Barta's bound for the XXZ model on a 10-site fragment of the honeycomb lattice

For 10 spins 1/2, H = Σ (SᵢˣSⱼˣ + SᵢʸSⱼʸ + 2 SᵢᶻSⱼᶻ) over 10 bonds: 1–3, 2–4, 3–4, 3–6, 4–7, 5–6, 6–8, 7–9, 8–9, 8–10. Bound the lowest energy E with total Sᶻ = 0, and the step from E to the lowest energy with Sᶻ = 1.

Bounds are rounded outwards (lower ones down, upper ones up) unless marked “about”, and the stars' minima are rounded down. Errors and the step's range come from the printed bounds.

Rotating the sublattice {1,4,6,9,10} by π about z (Marshall) makes every exchange element −1/2, so E ≥ min Hψ/ψ for any ψ > 0 on the 252 configurations with 5 spins down. If a counts antiparallel bonds, ψ = 1 has Hψ/ψ = 5 − 1.5a. As a is at most 10 and averages 10×2×5×5/(10×9) = 50/9, −10 ≤ E ≤ −3.333.

Take ψ = tᵃ with t = 1.62. Exchanging an antiparallel bond's spins adds −½t^(the change in a) to the diagonal energy. The worst configuration at each a:
a | configurations | down spins of the worst | Hψ/ψ
10 | 2 | {2,3,5,7,8} | −5 − ½(5t⁻² + 2t⁻³ + 3t⁻⁴) ≥ −6.406
8 | 28 | {1,2,5,7,8} | −3 − ½(t² + 2 + t⁻¹ + 3t⁻² + t⁻³) ≥ −6.311
7 | 24 | {2,3,4,5,8} | −2 − ½(t³ + 1 + t⁻¹ + 3t⁻² + t⁻⁴) ≥ −5.579
6 | 80 | {1,2,5,8,9} | −1 − ½(3t² + 3) ≥ −6.437
5 | 64 | {2,3,4,6,8} | −½(t³ + 2t² + t + 1) ≥ −6.061
4 | 28 | {3…7} | 1 − ½(t⁴ + 3t²) ≥ −6.381
3 | 24 | {2…6} | 2 − ½(t⁴ + t³ + t²) ≥ −4.882
2 | 2 | {1,2,3,4,7} | 3 − ½(t⁴ + t²) ≥ −1.756
So E ≥ −6.437. Raising t worsens the row a = 6, and lowering it a = 10. Numerically, those values of a hold 6.3% and 56% of the true state's weight.

For comparison, a star of d bonds with Sᶻ = m has its lowest level at −Δ/4 − ½√((d+1)²/4 + (Δ² − 1)m²) if |m| ≤ (d − 1)/2, where Δ = 2 is the zz coupling. Its polarized states, at Δd/4, lie higher. H is the sum of the stars of 1, 2 and 3 bonds around {1,4,6,9,10}, with the minima −0.5 − 2/4, −0.5 − ½√(1.5² + 3×0.5²) and −0.5 − ½√(2² + 3×1²), so E ≥ −2×1 − 1.367 − 2×1.823 = −7.013.

The eigenvector certifies −6.03337 ≤ E ≤ −6.03336. Barta's and Rayleigh's bounds, each optimized, with parameters counted after symmetry and errors relative to that upper end:
  tᵃ (1 parameter): −6.416 (6.3%) and −5.694 (5.6%)
  a factor per bond (6 parameters): −6.384 (5.8%) and −5.866 (2.8%)
  + pairs at distance 2 (13 parameters): −6.208 (2.9%) and −5.910 (2.0%)
  + all pairs (20 parameters): −6.095 (1.0%) and −6.015 (0.30%)
Rayleigh's best t is about 2.126, and at its unrounded value Barta's bound is about −16.0.

With 4 spins down, such functions give [−5.391, −5.175]. So by them alone the step lies between −5.391 + 6.015 = 0.624 and −5.175 + 6.095 = 0.92. That sector's eigenvector certifies [−5.21237, −5.21236], and the two eigenvectors narrow the difference to [0.82099, 0.82101].